Boundary terms in a cluster bound for the Hubbard model on the chain of edge-sharing hexagons at n = 1

Spin-½ electrons move on an infinite one-dimensional lattice with sites A, B, C and D in each cell. Each cell's bonds, with the far end's cell offset in brackets, are of two types:
  α (legs): A–B, C–D, B–A(1), D–C(1), with t = 1
  β (rungs): A–C, with t = 1.5
Coordination numbers are 3 for A and C, and 2 for B and D.

  H = −Σ_bonds t T_ij + Σ_sites (U/2) q_i²,

with T_ij = Σ_σ (c†_iσ c_jσ + h.c.) and q_i = n_i − 1. Here U = 2. There is n = 1 electron per site, and e is the ground-state energy per site.

Take the cluster A0 B0 A1 B1 C1, with sites numbered 1 to 5 in that order. Sites are named by position, so B1 is site B of cell 1. Which equalities between the means of equivalent operators raise its lower bound on e most, once the weights of H's own terms are optimized?

Bounds are rounded outwards (lower ones down, upper ones up). Gaps and percentages come from the printed numbers.

Averaging a ground state over the lattice's symmetries keeps its energy and gives equivalent terms equal means. The equivalent sites are A ~ C and B ~ D. So if a cluster operator h has the same total coefficient, for each type of term, as one cell of H, then 4e = ⟨h⟩, which is at least the lowest level λ of h over all sectors of particle number and Sᶻ. Particle–hole symmetry makes a chemical potential unnecessary. A cluster's means refer to the lowest state of h, or to a mixture if there are several. The cluster has the bonds α 12 23 34, β 35. Equal weights give
  h = −(4/3)(T_12 + T_23 + T_34) − 1.5 T_35 + (2/3)(q_1² + q_3² + q_5²) + (q_2² + q_4²),
and e ≥ −1.4078. The largest sector has 100 states. Some of the means that should agree are (uncertified)
  q_1² 0.363, q_3² 0.436, q_5² 0.331;
  q_2² 0.382, q_4² 0.219;
  T_12 1.784, T_23 0.728, T_34 1.103.
The optimized weights round to
  h = −0.26 T_12 − 2.06 T_23 − 1.68 T_34 − 1.5 T_35 − 0.17 q_1² + 2.14 q_3² + 0.03 q_5² + 1.83 q_2² + 0.17 q_4².
With 0, 1, 2, … electrons the lowest levels are about 4.00, −0.72, −4.17, −4.76, −4.816, −4.818, −4.816, −4.76, −4.17, −0.72, 4.00. The proved minimum gives e ≥ −4.8185/4 ≥ −1.2047. A separate certificate, not shown, has less rounded coefficients, and its own minimum over all particle numbers gives −1.2046.

Upper bounds come from trial states. Uncorrelated sites, filled at random so as to minimize just the on-site terms, have energy 0. A Hartree–Fock state (local spins up to 0.24, hardly any net spin) gives e ≤ −1.0478. Matrix-product states of bond dimension 16, 40 and 100 give e ≤ −1.0758, −1.0946 and −1.0971. A gap is the distance from a lower bound to −1.0971, relative to the energy 1.0971 gained over the uncorrelated sites.

If operators F and G are equivalent in the lattice, a multiple of F − G may be added to h, and the best one forces ⟨F⟩ = ⟨G⟩. We write S_i for the spin at i, P_ij = c†_i↑ c†_i↓ c_j↓ c_j↑ + h.c., X_ij = Σ_σ (c†_iσ c_jσ + h.c.)(n_i,−σ − ½), Y_ij = Σ_σ (c†_iσ c_jσ + h.c.)(n_i,−σ − n_j,−σ)² and S_ij = ½ c†_i σ c_j + h.c. (σ being the Pauli matrices). For the five types of operator whose means disagree most, among simple ones on up to three orbitals, imposing just the most violated relation gives
  X_54 − X_52, with mean 0.177: e ≥ −1.1998;
  X_45 − X_25, with mean 0.154: e ≥ −1.1972;
  S_3·S_4 − S_1·S_2, with mean 0.147: e ≥ −1.1862;
  q_5² T_23 − q_5² T_34, with mean 0.097: e ≥ −1.2013;
  q_2² T_35 − q_4² T_35, with mean 0.082: e ≥ −1.1988.
Each step below makes such trials and keeps the best, reoptimizing all coefficients. An arrow is a translation, and ~ another symmetry.
step | F | G | their sites | ⟨F⟩, ⟨G⟩ before | both after | lower bound | its rise as a share of the starting gap
1 | S_3·S_4 | S_1·S_2 | A1 B1 → A0 B0 | −0.166, −0.313 | −0.192 | −1.1862 | 17%
2 | X_45 | X_25 | B1 C1 ~ B0 C1 | 0.103, −0.016 | 0.033 | −1.1834 | 2.6%
3 | Y_12 | Y_34 | A0 B0 → A1 B1 | 0.877, 0.823 | 0.839 | −1.1821 | 1.2%
4 | S_4·S_25 | S_2·S_45 | B1 B0 C1 ~ B0 B1 C1 | 0.028, −0.027 | 0.002 | −1.1807 | 1.3%
5 | S_4·S_5 | S_2·S_5 | B1 C1 ~ B0 C1 | 0.041, 0.013 | 0.027 | −1.1795 | 1.1%
6 | X_13 | X_31 | A0 A1 ~ A1 A0 | −0.004, −0.023 | −0.017 | −1.1792 | 0.3%
7 | P_45 | P_25 | B1 C1 ~ B0 C1 | −0.007, −0.021 | −0.017 | −1.1789 | 0.3%
8 | q_4 q_5 | q_2 q_5 | B1 C1 ~ B0 C1 | −0.012, −0.019 | −0.017 | −1.1789 | 0%
9 | q_4² T_35 | q_2² T_35 | B1 A1 C1 ~ B0 A1 C1 | 0.341, 0.337 | 0.339 | −1.1788 | 0.1%

At step 5 the largest mismatch, 0.034 between X_54 and X_52, would have gained 0.0001, against 0.0012 for the one kept.

Optimizing the weights of H's terms imposes 5 relations and gives −1.2046. Whole families, with R_kij = c†_k↑ c†_k↓ (c_i↓ c_j↑ + c_j↓ c_i↑) + h.c., add to that:
family | more relations | lower bound | share of that gap closed
+ S_i·S_j | 3 | −1.1851 | 18%
+ q_k² S_i·S_j | 6 | −1.1918 | 12%
+ X_ij | 4 | −1.1941 | 10%
+ P_ij | 3 | −1.1954 | 8.6%
+ q_k² T_ij | 4 | −1.1956 | 8.4%
+ q_i q_j | 3 | −1.1965 | 7.5%
+ Y_ij | 2 | −1.2014 | 3.0%
+ R_kij | 2 | −1.2040 | 0.6%
+ q_k T_ij | 2 | −1.2041 | 0.5%
+ S_k·S_ij | 2 | −1.2042 | 0.4%
+ q_i² q_j² | 3 | −1.2044 | 0.2%
+ the families on up to two orbitals together | 18 | −1.1789 | 24%
+ the families on up to three orbitals together | 34 | −1.1785 | 24%
The first eight families' largest mismatches at the optimized weights are S_3·S_4 −0.166 against S_1·S_2 −0.313; q_5² S_3·S_4 −0.026 against q_5² S_2·S_3 −0.079; X_54 0.153 against X_52 −0.024; P_25 −0.011 against P_45 −0.092; q_5² T_23 0.474 against q_5² T_34 0.377; q_2 q_5 −0.011 against q_4 q_5 −0.092; Y_12 0.879 against Y_34 0.804; R_245 −0.039 against R_425 −0.072.
The last row took 1 s from a warm start, and the nine chosen relations reach 99% of its gain over their starting point.

The gap 0.0814 of the best bound splits among the terms of H by the difference of their uncertified means:
term | coefficient per site | mean in the bound | in the best trial state | part of the gap
q_i² on A and C | 0.5 | 0.394 | 0.409 | 0.008
q_i² on B and D | 0.5 | 0.326 | 0.318 | −0.004
T_ij on α bonds | −1 | 1.158 | 1.031 | 0.127
T_ij on β bonds | −0.375 | 1.015 | 1.148 | −0.050

Result: −1.1785 ≤ e ≤ −1.0971, a gap of 7.4%. The lower bound comes from adding the families on up to three orbitals together, by a separate certificate that is not shown. The best mean-field energy found, −1.0478, is too high by 0.0493 to 0.1307.